Boundary terms in a cluster bound for the t–J model on the diamond chain at n = 2/3

Spin-½ electrons move on an infinite one-dimensional lattice with sites A, B and C in each cell, and the operators c are projected so that no site is doubly occupied. Each cell's bonds, with the far end's cell offset in brackets, are A–B, A–C, B–A(1), C–A(1). Coordination numbers are 4 for A, and 2 for B and C.

  H = Σ_bonds [−t T_ij + J(S_i·S_j − (1/4) n_i n_j)],

with T_ij = Σ_σ (c†_iσ c_jσ + h.c.), n_i = n_i↑ + n_i↓ and S_i the spin at i. Here t = 1 and J = 1.5. There are n = 2/3 electrons per site, or 2 per cell, and e is the ground-state energy per site.

Take the cluster A0 B0 C0 A1 B1 C1, with sites numbered 1 to 6 in that order. Sites are named by position, so B1 is site B of cell 1. Which equalities between the means of equivalent operators raise its lower bound on e most, starting from equal weights?

Bounds are rounded outwards (lower ones down, upper ones up). Gaps and percentages come from the printed numbers.

Averaging a ground state over the lattice's symmetries keeps its energy and gives equivalent terms equal means. The equivalent sites are B ~ C. So if a cluster operator h has the same total coefficient, for each type of term, as one cell of H − μ Σ n_i, then 3e − 2μ = ⟨h⟩, which is at least the lowest level λ of h over all sectors of particle number and Sᶻ. Each bound has its own best μ, and a cluster's means refer to a mixture of the lowest states of h with the right density. The cluster has the bonds 12 13 24 34 45 46. Equal weights give
  h = −(2/3)(T_12 + T_13 + T_24 + T_34 + T_45 + T_46) + (S_1·S_2 + S_1·S_3 + S_2·S_4 + S_3·S_4 + S_4·S_5 + S_4·S_6) − 0.25(n_1 n_2 + n_1 n_3 + n_2 n_4 + n_3 n_4 + n_4 n_5 + n_4 n_6) − μ[0.5(n_1 + n_2 + n_3 + n_4 + n_5 + n_6)],
and e ≥ −1.2042 at μ ≈ −0.36. The largest sector has 90 states. Some of the means that should agree are (uncertified)
  T_12 0.612, T_24 0.289, T_45 0.564;
  S_1·S_2 −0.231, S_2·S_4 −0.064, S_4·S_5 −0.236;
  n_1 n_2 0.351, n_2 n_4 0.441, n_4 n_5 0.404;
  n_1 0.708, n_4 0.736;
  n_2 0.622, n_5 0.656.

Upper bounds come from trial states. Uncorrelated sites, filled at random, have energy −2/9. A Fermi sea with one fixed spin direction on each site (hardly any net spin, densities that differ by up to 0.78 on equivalent sites) gives e ≤ −0.7591. Matrix-product states of bond dimension 16 and 100 give e ≤ −1.0444 and −1.0552. A gap is the distance from a lower bound to −1.0552, relative to the energy −2/9 + 1.0552 ≈ 0.8330 gained over the uncorrelated sites.

If operators F and G are equivalent in the lattice, a multiple of F − G may be added to h, and the best one forces ⟨F⟩ = ⟨G⟩. Below, operators are averaged over the permutations generated by (2 3)(5 6). We write S_ij = ½ c†_i σ c_j + h.c. (σ being the Pauli matrices). For the five types of operator whose means disagree most, among simple ones on up to three orbitals, imposing just the most violated relation gives
  n_2 T_13 − n_2 T_34, with mean 0.377: e ≥ −1.2041;
  S_4·S_23 − S_4·S_56, with mean 0.343: e ≥ −1.1917;
  T_12 − T_24, with mean 0.323: e ≥ −1.2041;
  S_2·S_34 − S_2·S_13, with mean 0.283: e ≥ −1.1761;
  n_4 T_12 − n_1 T_24, with mean 0.246: e ≥ −1.2041.
Each step below makes such trials and keeps the best, reoptimizing all coefficients. An arrow is a translation, and ~ another symmetry.
step | F | G | their sites | ⟨F⟩, ⟨G⟩ before | both after | lower bound | its rise as a share of the starting gap
1 | S_2·S_34 | S_2·S_13 | B0 C0 A1 ~ B0 A0 C0 | −0.136, −0.419 | −0.023 | −1.1761 | 19%
2 | n_1 n_2 n_3 | n_4 n_5 n_6 | A0 B0 C0 → A1 B1 C1 | 0.768, 0.003 | 0.222 | −1.1518 | 16%
3 | n_1 S_2·S_4 | n_4 S_1·S_2 | A0 B0 A1 ~ A1 A0 B0 | −0.111, −0.170 | −0.136 | −1.1414 | 7.0%
4 | S_2·S_3 | S_5·S_6 | B0 C0 → B1 C1 | −0.070, −0.144 | −0.055 | −1.1405 | 0.6%
5 | T_12 | T_24 | A0 B0 ~ B0 A1 | 0.434, 0.377 | 0.432 | −1.1392 | 0.9%
6 | S_4·S_5 | S_1·S_2 | A1 B1 → A0 B0 | −0.163, −0.186 | −0.168 | −1.1380 | 0.8%
7 | n_1 | n_4 | A0 → A1 | 0.762, 0.722 | 0.735 | −1.1366 | 0.9%
8 | S_1·S_23 | S_4·S_56 | A0 B0 C0 → A1 B1 C1 | −0.251, −0.277 | −0.279 | −1.1355 | 0.7%
9 | n_5 T_34 | n_2 T_46 | B1 C0 A1 ~ B0 A1 C1 | 0.317, 0.295 | 0.294 | −1.1346 | 0.6%

At step 3 the largest mismatch, 0.072 between S_4·S_23 and S_4·S_56, would have gained 0.0023, against 0.0104 for the one kept. Steps 1, 2, 3, 4, 8 and 9 bring in operators that h did not contain. Rounded to three decimals, the final certificate, at μ = −0.35, adds to h
  0.127(S_2·S_34 − S_2·S_13) − 0.042(n_1 n_2 n_3 − n_4 n_5 n_6) + 0.931(n_1 S_2·S_4 − n_4 S_1·S_2) − 0.062(S_2·S_3 − S_5·S_6) + 0.772(T_12 − T_24) + 0.851(S_4·S_5 − S_1·S_2) + 0.396(n_1 − n_4) + 0.384(S_1·S_23 − S_4·S_56) + 0.233(n_5 T_34 − n_2 T_46).
With 0, 1, 2, … electrons the lowest levels are about 0.00, −1.82, −2.703, −2.703, −2.704, −2.704, −2.704. The proved minimum gives e ≥ [−2.7041 − 0.35 × 2]/3 = −1.1347. A separate certificate, not shown, has less rounded coefficients, and its own minimum over all particle numbers gives −1.1346.

Optimizing the weights of H's terms imposes 8 relations and gives −1.1360. Whole families add to that:
family | more relations | lower bound | share of that gap closed
+ n_k T_ij | 10 | −1.1330 | 3.7%
+ S_k·S_ij | 10 | −1.1330 | 3.7%
+ n_k S_i·S_j | 10 | −1.1332 | 3.5%
+ n_k n_i n_j | 3 | −1.1354 | 0.7%
+ S_i·S_j | 1 | −1.1358 | 0.2%
+ T_ij | 1 | −1.1359 | 0.1%
+ the families on up to two orbitals together | 3 | −1.1357 | 0.4%
+ the families on up to three orbitals together | 36 | −1.1327 | 4.1%
The single families' largest mismatches at the optimized weights are n_4 T_56 0.466 against n_1 T_23 0.436; S_1·S_23 −0.223 against S_4·S_56 −0.263; n_5 S_4·S_6 −0.044 against n_2 S_1·S_3 −0.062; n_1 n_2 n_3 0.217 against n_4 n_5 n_6 0.206; S_2·S_3 −0.117 against S_5·S_6 −0.126; T_56 0.582 against T_23 0.567.
The family n_i n_j, with one relation, gains next to nothing alone and has no row. The last row took 0.3 s from a warm start, and the nine chosen relations reach 97% of its gain over their starting point.

The gap 0.0775 of the best bound splits among the terms of H by the difference of their uncertified means:
term | coefficient per site | mean in the bound | in the best trial state | part of the gap
T_ij | −4/3 | 0.463 | 0.355 | 0.144
S_i·S_j | 2 | −0.154 | −0.181 | −0.054
n_i n_j | −0.5 | 0.414 | 0.438 | −0.012

Result: −1.1327 ≤ e ≤ −1.0552, a gap of 9.3%. The lower bound comes from adding the families on up to three orbitals together, by a separate certificate that is not shown. The best mean-field energy found, −0.7591, is too high by 0.2961 to 0.3736.